A sum of squares for two coupled anharmonic coordinates

(a) A particle in two dimensions has H = −∇² + V with V = 9x⁴ + 9y⁴ + x²/4 − xy − 2y² (ħ²/2m = 1). E₀ is its lowest energy. Enclose E₀ between a sum of squares and a Gaussian.
(b) As in (a), with V = 9x⁴ + 9y⁴ + x²/2 − xy − 2y².
(c) As in (a), with V = 9x⁴ + 9y⁴ + 4x² − xy − 2y².

Bounds are rounded outwards (lower ones down, upper ones up). Gaps and percentages come from the rounded numbers as printed.

(a) For any real vector field W, H = ΣAᵢ†Aᵢ + U with Aᵢ = ∂ᵢ + Wᵢ and U = V + div W − |W|². So E₀ ≥ min U.

W = (2x, 2y) has div W = 4 and |W|² = 4x² + 4y², so
  U = 9x⁴ + 9y⁴ − 15x²/4 − xy − 6y² + 4
    = 9(x² − 19/72)² + 9(y² − 13/36)² + (x − y/2)² + y²/4 + 1267/576
and E₀ ≥ 1267/576 > 2.19.

W = (2x − y/6, 5y/3 − x/6) has div W = 11/3 and |W|² = 145x²/36 − 11xy/9 + 101y²/36, so
  U = 9x⁴ + 9y⁴ − 34x²/9 + 2xy/9 − 173y²/36 + 11/3
    = 9(x² − y²/36 − 17/81)² + (1295/144)(y² − 86/315)² + (1/2)(xy + 2/9)² + 29203/11340
and E₀ ≥ 29203/11340 > 2.57.

Upper bound. Let ψ² be Gaussian with covariance C = [[α, κ], [κ, β]] and mean 0, so that its kinetic energy is tr C⁻¹/4. Here ⟨V⟩ = 27α² + 27β² + α/4 − κ − 2β. With α = 1/6, β = 1/6 and κ = 0, E₀ ≤ (3/2 + 3/2) + (3/4 + 3/4 + 1/24 − 1/3) = 101/24 < 4.21.

So 2.57 ≤ E₀ ≤ 4.21, a gap of 39% of the zero-point energy (4.24). Numerically (uncertified) E₀ ≈ 4.087. On the same scale the lower bounds 2.19 and 2.57 miss it by 45% and 36%, and the upper by 2.9%.

(b) W = (2x, 2y) has div W = 4 and |W|² = 4x² + 4y², so
  U = 9x⁴ + 9y⁴ − 7x²/2 − xy − 6y² + 4
    = 9(x² − 2/9)² + 9(y² − 13/36)² + (1/2)(x − y)² + 343/144
and E₀ ≥ 343/144 > 2.38.

W = (2x − y/6, 11y/6 − x/6) has div W = 23/6 and |W|² = 145x²/36 − 23xy/18 + 61y²/18, so
  U = 9x⁴ + 9y⁴ − 127x²/36 + 5xy/18 − 97y²/18 + 23/6
    = 9(x² − y²/54 − 139/648)² + (2915/324)(y² − 193/636)² + (1/3)(xy + 5/12)² + x²/3 + 7249/2862
and E₀ ≥ 7249/2862 > 2.53.

Upper bound. Here ⟨V⟩ = 27α² + 27β² + α/2 − κ − 2β. With α = 1/6, β = 1/6 and κ = 0, E₀ ≤ (3/2 + 3/2) + (3/4 + 3/4 + 1/12 − 1/3) = 17/4 = 4.25.

So 2.53 ≤ E₀ ≤ 4.25, a gap of 40% of the zero-point energy (4.28). Numerically (uncertified) E₀ ≈ 4.130. On the same scale the lower bounds 2.38 and 2.53 miss it by 41% and 37%, and the upper by 2.8%.

(c) W = (2x, 2y) has div W = 4 and |W|² = 4x² + 4y², so
  U = 9x⁴ + 9y⁴ − xy − 6y² + 4
    = 9(x² − y²/9)² + (80/9)(y² − 27/80)² + 2(xy − 1/4)² + 229/80
and E₀ ≥ 229/80 > 2.86.

W = (5x/2, 3y/2) has div W = 4 and |W|² = 25x²/4 + 9y²/4, so
  U = 9x⁴ + 9y⁴ − 9x²/4 − xy − 17y²/4 + 4
    = 9(x² − 13/72)² + 9(y² − 19/72)² + (x − y/2)² + y²/4 + 887/288
and E₀ ≥ 887/288 > 3.07.

W = (5x/2 − y/8, 3y/2 − x/8) has div W = 4 and |W|² = 401x²/64 − xy + 145y²/64, so
  U = 9x⁴ + 9y⁴ − 145x²/64 − 273y²/64 + 4
    = 9(x² − 59/384)² + 9(y² − 91/384)² + x²/2 + 26887/8192
and E₀ ≥ 26887/8192 > 3.28.

Upper bound. Here ⟨V⟩ = 27α² + 27β² + 4α − κ − 2β. With α = 1/6, β = 1/6 and κ = 0, E₀ ≤ (3/2 + 3/2) + (3/4 + 3/4 + 2/3 − 1/3) = 29/6 < 4.84.

So 3.28 ≤ E₀ ≤ 4.84, a gap of 32% of the zero-point energy (4.81). Numerically (uncertified) E₀ ≈ 4.687. On the same scale the lower bounds 2.86, 3.07 and 3.28 miss it by 38%, 34% and 29%, and the upper by 3.2%.